Quenched free energy of a disordered Ising ladder

Ising spins ± sit on an infinite two-leg ladder. A step adds a rung, with weight u if its spins are equal or v if not, times x and y for equal spins along the first and second leg. Steps are independently of type A with v = 4, B with v = 6 or C with v = 3, with probabilities 1/2, 1/4 and 1/4, and x = 2, y = 2 and u = 1 throughout. Bound γ = lim ⟨ln Z⟩/N = −βf per step.

Bounds are rounded outwards (lower ones down, upper ones up), as are the least and greatest ratios below. Gaps come from the printed numbers.

The state is the last rung, parallel or opposite. From the old state (row) to the new (column), the transfer matrices are A = [5 16; 4 20], B = [5 24; 4 30] and C = [5 12; 4 15].

By Jensen, averaging Z itself bounds γ from above: (1/2)A + (1/4)B + (1/4)C = [20 68; 16 85]/4 has the characteristic polynomial 4λ² − 105λ + 153 and top eigenvalue (105 + 3√953)/8 ≈ 24.7015, so γ ≤ 3.2069. Multiplying each type's matrix by some c > 0 only adds ⟨ln c⟩ to γ, but can improve this annealed bound (Morita). Annealing shifts the types' frequencies to 0.475, 0.338 and 0.187, and c = (7, 5, 9) counters that. It gives [140 452; 112 565]/4, with eigenvalue (705 + 3√42569)/8 ≈ 165.4960, and subtracting (1/2) ln 7 + (1/4) ln 5 + (1/4) ln 9 leaves γ ≤ 3.1844. Such weights on runs of 2 and 3 steps give 3.1842982 and 3.1842982. From below, ln Z is convex in the entries' logarithms, so each entry may be replaced by its geometric mean: [5 16.4781; 4 20.5977] has eigenvalue 24.0565, and γ ≥ 3.1804.

End the product of matrices with the column e = (1, 1), which doesn't change γ. A step M after the k steps W multiplies Z by a weighted mean of the ratios of WMe's components to We's, whatever came earlier. So the mean logarithms of the least and greatest ratio bound γ.
k = 0: Ae = (21, 24): 21 to 24; Be = (29, 34): 29 to 34; Ce = (17, 19): 17 to 19. So (1/2) ln 21 + (1/4) ln 29 + (1/4) ln 17 ≤ γ ≤ (1/2) ln 24 + (1/4) ln 34 + (1/4) ln 19, or 3.072 ≤ γ ≤ 3.207.
k = 1: AAe = (489, 564): 163/7 to 47/2; ABe = (689, 796): 689/21 to 199/6; ACe = (389, 448): 389/21 to 56/3; BAe = (681, 804): 681/29 to 402/17; BBe = (961, 1136): 961/29 to 568/17; BCe = (541, 638): 541/29 to 319/17; CAe = (393, 444): 393/17 to 444/19; CBe = (553, 626): 553/17 to 626/19; CCe = (313, 353): 313/17 to 353/19. So 3.1766 ≤ γ ≤ 3.1858.
k = 2: AAAe = (11469, 13236): 23.453 to 1103/47; AABe = (16181, 18676): 33.089 to 33.114; AACe = (9113, 10516): 18.635 to 18.646; ABAe = (16269, 18804): 23.612 to 23.624; ABBe = (22981, 26564): 33.354 to 33.372; ABCe = (12913, 14924): 18.741 to 18.749; ACAe = (9069, 10452): 23.313 to 23.331; ACBe = (12781, 14732): 32.856 to 32.884; ACCe = (7213, 8312): 18.542 to 1039/56; BAAe = (15981, 18876): 23.466 to 1573/67; BABe = (22549, 26636): 33.111 to 33.130; BACe = (12697, 14996): 18.644 to 18.652; BBAe = (22701, 26844): 23.622 to 23.631; BBBe = (32069, 37924): 33.370 to 33.384; BBCe = (18017, 21304): 18.748 to 18.754; BCAe = (12621, 14892): 23.329 to 23.342; BCBe = (17789, 20992): 32.881 to 32.903; BCCe = (10037, 11842): 18.552 to 18.562; CAAe = (9213, 10416): 23.442 to 868/37; CABe = (12997, 14696): 33.071 to 33.100; CACe = (7321, 8276): 18.628 to 18.640; CBAe = (13053, 14784): 23.603 to 23.617; CBBe = (18437, 20884): 33.339 to 33.362; CBCe = (10361, 11734): 18.735 to 18.745; CCAe = (7293, 8232): 23.300 to 23.321; CCBe = (10277, 11602): 32.833 to 32.867; CCCe = (5801, 6547): 18.533 to 18.547. The unrounded ratios give 3.18380 ≤ γ ≤ 3.18440.

Gaps are relative to the plain annealed bound's excess over the last row's midpoint, 0.0226.
k | sequences | γ ≥ | γ ≤ | gap | time
2 | 27 | 3.18380 | 3.18440 | 2.7% | <0.01 s
3 | 81 | 3.184266 | 3.184305 | 0.17% | <0.01 s
4 | 243 | 3.1842960 | 3.1842986 | 0.012% | <0.01 s
5 | 729 | 3.18429799 | 3.18429816 | 0.00075% | <0.01 s

The periodic chain ABCA grows at 3.1841 per step, below γ. Long pure stretches, with eigenvalues (25 + √481)/2, (35 + √1009)/2 and 10 + √73, give 3.1848, above γ.